A sum of squares for the transverse-field Ising model on an infinite stub chain

Each site has a spin ½ with Pauli matrices X, Y, Z, and a string is a product of these. H is the sum of h over all shifts of the site numbers by multiples of 3. Enclose the ground-state energy per cell, e₀, for
  (a) h = Z₁Z₂ + 4Z₁Z₃ + Z₃Z₄ − 5X₁ − 5X₂ − 5X₃
  (b) h = −3Z₁Z₂ − 3Z₁Z₃ − Z₃Z₄ − 2X₁ − 3X₂ − 3X₃
  (c) h = −3Z₁Z₂ − 2Z₁Z₃ − 3Z₃Z₄ − 4X₁ − 4X₂ − 4X₃

Bounds are rounded outwards (lower ones down, upper ones up). Unless stated otherwise, percentages come from the rounded numbers as printed.

(a) Giving each term its own lowest eigenvalue, e₀ ≥ −21. The aim is to write the energy as a constant plus squares A†A, whose means cannot be negative. H is unchanged by shifts. Average the ground state over them, and write ≃ between operators that then have equal means. In A†A, two strings with real coefficients leave a cross term only if they commute, and a relative factor i reverses that. Take
  A₁ = 8 + 3Z₁Z₃ − 8X₁ − Z₁Z₄
    A₁² = 138 + 48Z₁Z₃ − 128X₁ − 16Z₁Z₄ − 6Z₃Z₄
  A₂ = 5 − 5X₂ + iZ₁Y₂
    A₂†A₂ = 51 − 50X₂ + 10Z₁Z₂
  A₃ = 4Z₁ + 9Z₃ + 2Z₄ − 8iY₃
    A₃†A₃ = 165 + 72Z₁Z₃ + 16Z₁Z₄ + 36Z₃Z₄ − 144X₃
Let W = A₁² + 3A₂†A₂ + A₃†A₃, and compare it with the energy term by term:
operator | coefficient in W | in 30h
Z₁Z₂ | 3·10 = 30 | 30
Z₁Z₃ | 48 + 72 = 120 | 120
Z₃Z₄ | −6 + 36 = 30 | 30
X₁ | −128 | −150
X₂ | 3·(−50) = −150 | −150
X₃ | −144 | −150
Z₁Z₄ | −16 + 16 = 0 | 0
1 | 138 + 3·51 + 165 = 456 | 0
So 30h ≃ W − 456 − 22X₁ − 6X₃. As ⟨W⟩ ≥ 0 and no string's mean exceeds 1 in size, e₀ ≥ (−456 − 22 − 6)/30 = −242/15 ≥ −16.1334.

For an upper bound, take these blocks side by side (unnormalized, with Z = 1 on ↑), repeated every three sites:
  2|↑↑⟩ + 3|↑↓⟩ + 3|↓↑⟩ + 2|↓↓⟩ on sites 1 and 3, with ⟨X₁⟩ = ⟨X₃⟩ = 12/13, ⟨Z₁⟩ = ⟨Z₃⟩ = 0, ⟨Z₁Z₃⟩ = −5/13
  |↑⟩ + |↓⟩ on site 2, with ⟨X₂⟩ = 1, ⟨Z₂⟩ = 0
A term's mean is the product of its parts' means in the blocks. This gives ⟨h⟩ = 4·(−5/13) − 5·(12/13) − 5 − 5·(12/13) = −205/13 ≤ −15.7692.

Hence −16.1334 ≤ e₀ ≤ −15.7692, a gap of 2.3% of the trial energy's depth below the spectrum's mean (at 0). A ring of 12 sites gives −15.882 (uncertified). Of the unrounded lower bound's slack in that ring, in shares rounded to add up, the squares in turn hold 31%, 9%, 29%, and the leftover terms 31%.

(b) Term by term, e₀ ≥ −15. Average as before. Take
  A₁ = 6 − 8X₁ − 2iZ₁Y₂ − 5iY₁Z₃ − 2Z₁Z₄
    A₁†A₁ = 133 − 96X₁ − 24Z₁Z₄ + 32Y₁Y₂ − 80Z₁Z₃ + 20X₁Z₃Z₄
  A₂ = 6 − 5Z₁Z₂ − 5X₂ + iY₁Z₂
    A₂†A₂ = 87 − 60Z₁Z₂ − 60X₂ − 10X₁ − 10Y₁Y₂
  A₃ = 3 − 10Z₃Z₄ + X₁ + 9iY₃Z₄ + 5Z₁Z₄
    A₃†A₃ = 216 − 60Z₃Z₄ + 6X₁ + 30Z₁Z₄ − 20X₁Z₃Z₄ − 180X₃ − 100Z₁Z₃
Let W = A₁†A₁ + 3A₂†A₂ + A₃†A₃:
operator | in W | in 60h
Z₁Z₂ | 3·(−60) = −180 | −180
Z₁Z₃ | −80 − 100 = −180 | −180
Z₃Z₄ | −60 | −60
X₁ | −96 + 3·(−10) + 6 = −120 | −120
X₂ | 3·(−60) = −180 | −180
X₃ | −180 | −180
Z₁Z₄ | −24 + 30 = 6 | 0
Y₁Y₂ | 32 + 3·(−10) = 2 | 0
X₁Z₃Z₄ | 20 − 20 = 0 | 0
1 | 133 + 3·87 + 216 = 610 | 0
So 60h ≃ W − 610 − 6Z₁Z₄ − 2Y₁Y₂. Thus e₀ ≥ (−610 − 6 − 2)/60 = −103/10 = −10.3.

For an upper bound, take the state, repeated every three sites:
  5|↑↑↑⟩ + 2|↑↑↓⟩ + 2|↑↓↑⟩ + |↑↓↓⟩ + |↓↑↑⟩ + |↓↑↓⟩ + |↓↓↑⟩ + |↓↓↓⟩ on sites 1, 2 and 3, with ⟨X₁⟩ = 10/19, ⟨Z₁⟩ = 15/19, ⟨X₂⟩ = ⟨X₃⟩ = 14/19, ⟨Z₃⟩ = ⟨Z₁Z₂⟩ = ⟨Z₁Z₃⟩ = 12/19
This gives ⟨h⟩ = −3·(12/19) − 3·(12/19) − (12/19)·(15/19) − 2·(10/19) − 3·(14/19) − 3·(14/19) = −3524/361 ≤ −9.7617.

Hence −10.3 ≤ e₀ ≤ −9.7617, a gap of 5.5% of the trial energy's depth below the spectrum's mean (at 0). A ring of 12 sites gives −9.914. The squares hold 30%, 15%, 28%, and the leftover terms 27%.

(c) Term by term, e₀ ≥ −20. Average as before. Take
  A₁ = 4 − 10Z₁Z₃ + 8iZ₁Y₃ − 2iZ₃Y₄ + 3Z₁Z₄
    A₁†A₁ = 193 − 80Z₁Z₃ + 24Z₁Z₄ − 160X₃ − 60Z₃Z₄ − 12Z₁Z₃X₄
  A₂ = 4 − 5X₄ − 2iZ₃Y₄ − iZ₄Y₅ − Z₁Z₄
    A₂†A₂ = 47 − 40X₄ − 8Z₁Z₄ − 20Z₃Z₄ + 10Y₄Y₅ + 4Z₁Z₃X₄ ≃ 47 − 40X₁ − 8Z₁Z₄ − 20Z₃Z₄ + 10Y₁Y₂ + 4Z₁Z₃X₄
  A₃ = 3 − 5Z₁Z₂ − X₁ + 4iZ₁Y₂
    A₃†A₃ = 51 − 30Z₁Z₂ − 6X₁ − 40X₂ − 8Y₁Y₂
Let W = A₁†A₁ + 3A₂†A₂ + 4A₃†A₃:
operator | in W | in 40h
Z₁Z₂ | 4·(−30) = −120 | −120
Z₁Z₃ | −80 | −80
Z₃Z₄ | −60 + 3·(−20) = −120 | −120
X₁ | 3·(−40) + 4·(−6) = −144 | −160
X₂ | 4·(−40) = −160 | −160
X₃ | −160 | −160
Z₁Z₄ | 24 + 3·(−8) = 0 | 0
Z₁Z₃X₄ | −12 + 3·4 = 0 | 0
Y₁Y₂ | 3·10 + 4·(−8) = −2 | 0
1 | 193 + 3·47 + 4·51 = 538 | 0
So 40h ≃ W − 538 − 16X₁ + 2Y₁Y₂. Thus e₀ ≥ (−538 − 16 − 2)/40 = −139/10 = −13.9.

For an upper bound, start from the state with X₁ = X₂ = X₃ = 1, repeated every three sites. With c = cos θ and s = sin θ, U = exp(iθG/2) has U†PU = cP + i·sPG if P anticommutes with G. Apply U, with all its repeats, in turn for
  G = Z₃Y₄, c₁ = 12/13, s₁ = 5/13
  G = Z₁Y₂, c₂ = 12/13, s₂ = 5/13
  G = Z₁Y₃, c₃ = 40/41, s₃ = 9/41
Only products of the fixed strings have nonzero means in the starting state, so ⟨Z₁Z₂⟩ = s₂ = 5/13, ⟨Z₁Z₃⟩ = c₁s₃ = 108/533, ⟨Z₃Z₄⟩ = s₁c₃ = 200/533, ⟨X₁⟩ = c₁c₂c₃ = 5760/6929, ⟨X₂⟩ = c₂ = 12/13, ⟨X₃⟩ = c₁c₃ = 480/533. This gives ⟨h⟩ = −3·(5/13) − 2·(108/533) − 3·(200/533) − 4·(5760/6929) − 4·(12/13) − 4·(480/533) ≤ −13.3045.

Hence −13.9 ≤ e₀ ≤ −13.3045, a gap of 4.5% of the trial energy's depth below the spectrum's mean (at 0). A ring of 12 sites gives −13.435. The squares hold 33%, 41%, 3%, and the leftover terms 23%.